Free energy of a mixed-spin Heisenberg cluster of six sites

Quantum spins a, b, e, f of size 1/2 and c, d of size 2 have H = ΣJ S·S′ = a·c + a·d + a·f + b·c + b·d + c·d + c·e + d·e + e·f. With ħ and Boltzmann's constant 1, bound F = −T ln Z at T = 4.

Bounds are rounded outwards (lower ones down, upper ones up), and the gaps between them come from the printed numbers.

There are 2⁴ × 5² = 400 states. With X = S(S + 1) = 3/4 and 6, the means mₙ of Hⁿ over them are m₁ = 0, m₂ = ΣJ²XX′/3 = (6×(3/4)×6 + 2×(3/4)² + 6²)/3 = 171/8 and, with three triangles, acd, bcd and cde, m₃ = (2/3)ΣΠ(JX) − ΣJ³XX′/6 = (2/3)(3×27) − (513/8)/6 = 693/16. Exact integer traces give the next ones as 174717/160, 350697/64, 52252749/640, 776253429/1280.

Adding angular momenta, a·(c + d + f) ≥ −11/4, (b·c + b·d + c·d) ≥ −6 and e·(c + d + f) ≥ −11/4, so H ≥ −23/2. Parallel spins give the ceiling 21/2.

Z/400 is the mean over the spectrum of φ(x) = exp(−(1/4)x), whose derivatives alternate in sign. A Gauss, Radau or Lobatto rule replaces the spectrum by a few weighted nodes with the same first K moments. It fixes none, one or both of those two ends as nodes, and the others are the roots of an orthogonal polynomial. By Hermite's remainder it overestimates Z if it has a node at −23/2, and otherwise underestimates it.
K = 2: Radau gives (171/1229) φ(−23/2) + 0.8609 φ(171/92) ≈ 2.466 + 0.541, so F ≥ −28.370.
   Radau gives (98/117) φ(−57/28) + (19/117) φ(21/2) ≈ 1.393 + 0.012, so F ≤ −25.326.
K = 3: Lobatto gives 0.060919 φ(−23/2) + 0.8214 φ(−69/106) + 0.11765 φ(21/2) ≈ 1.0798 + 0.9666 + 0.0085, so F ≥ −26.847.
   Gauss, from the roots of 152x² − 308x − 3249, gives 0.60703 φ(−3.7199) + 0.3930 φ(5.746) ≈ 1.5385 + 0.0934, so F ≤ −25.924.
K = 4: Radau, from the roots of 101975x² − 430429x − 1763748, gives 0.0249495 φ(−23/2) + 0.677385 φ(−2.55322) + 0.29767 φ(6.7741) ≈ 0.44224 + 1.28247 + 0.05473, so F ≥ −26.272.
   Radau, from the roots of 17125x² + 33411x − 227391, gives 0.44108 φ(−4.7478) + 0.4900 φ(2.797) + 0.06893 φ(21/2) ≈ 1.445 + 0.244 + 0.005, so F ≤ −26.074.
K = 5: Lobatto, from the roots of x² + 0.28536x − 14.363, gives 0.009606 φ(−23/2) + 0.51600 φ(−3.9352) + 0.4146 φ(3.650) + 0.05978 φ(21/2) ≈ 0.1703 + 1.3801 + 0.1665 + 0.0043, so F ≥ −26.138.
   Gauss, from the roots of x³ − 4.2774x² − 42.419x + 48.117, gives 0.3414 φ(−5.344) + 0.5080 φ(1.050) + 0.1506 φ(8.571) ≈ 1.2986 + 0.3907 + 0.0177, so F ≤ −26.104.
K = 6: Radau, from the roots of x³ − 6.48590x² − 33.0976x + 86.3150, gives 0.004712 φ(−23/2) + 0.4208 φ(−4.644) + 0.4561 φ(2.046) + 0.1184 φ(9.083) ≈ 0.084 + 1.344 + 0.273 + 0.012, so F ≥ −26.119.
   Radau, from the roots of x³ + 1.69752x² − 30.7623x − 31.2198, gives 0.235988 φ(−5.97279) + 0.45856 φ(−0.99230) + 0.25661 φ(5.2676) + 0.04884 φ(21/2) ≈ 1.05045 + 0.58767 + 0.06876 + 0.00354, so F ≤ −26.112.

Twenty traces took 0.05 s. Gaps are relative to −T ln 400 − F, which is 2.15 at the last row's midpoint.
K | F ≥ | F ≤ | gap
6 | −26.1187 | −26.1128 | 0.27%
7 | −26.11447 | −26.11377 | 0.033%
8 | −26.114072 | −26.113971 | 0.0047%
9 | −26.114007 | −26.113994 | 0.00060%
10 | −26.1139983 | −26.1139971 | 5.6×10⁻⁵%
For the lower bound at K = 6, the bond-by-bond floor −33/2 gives −26.1235, and the floor −8.42 from a certified diagonalization gives −26.1163.

The susceptibility has χT = tr M²e^(−H/T)/Z, with M = ΣSᶻ. The same rules bound that trace, on the spectrum weighted by M², and it is divided by the opposite bound on Z. The mean of M² over all states is ΣX/3 = 5, that of M²H is (2/9)ΣJXX′ = 57/4, and higher powers of H give 2253/16, 155763/160, 619339/64, 55353191/640. With K = 12:
T | F ≥ | F ≤ | χT ≥ | χT ≤
16 | −96.501 | −96.500 | 4.180 | 4.181
8 | −49.140 | −49.139 | 3.510 | 3.511
4 | −26.114 | −26.113 | 2.567 | 2.568
2 | −15.401 | −15.400 | 1.629 | 1.630
1 | −10.780 | −10.771 | 0.95 | 0.98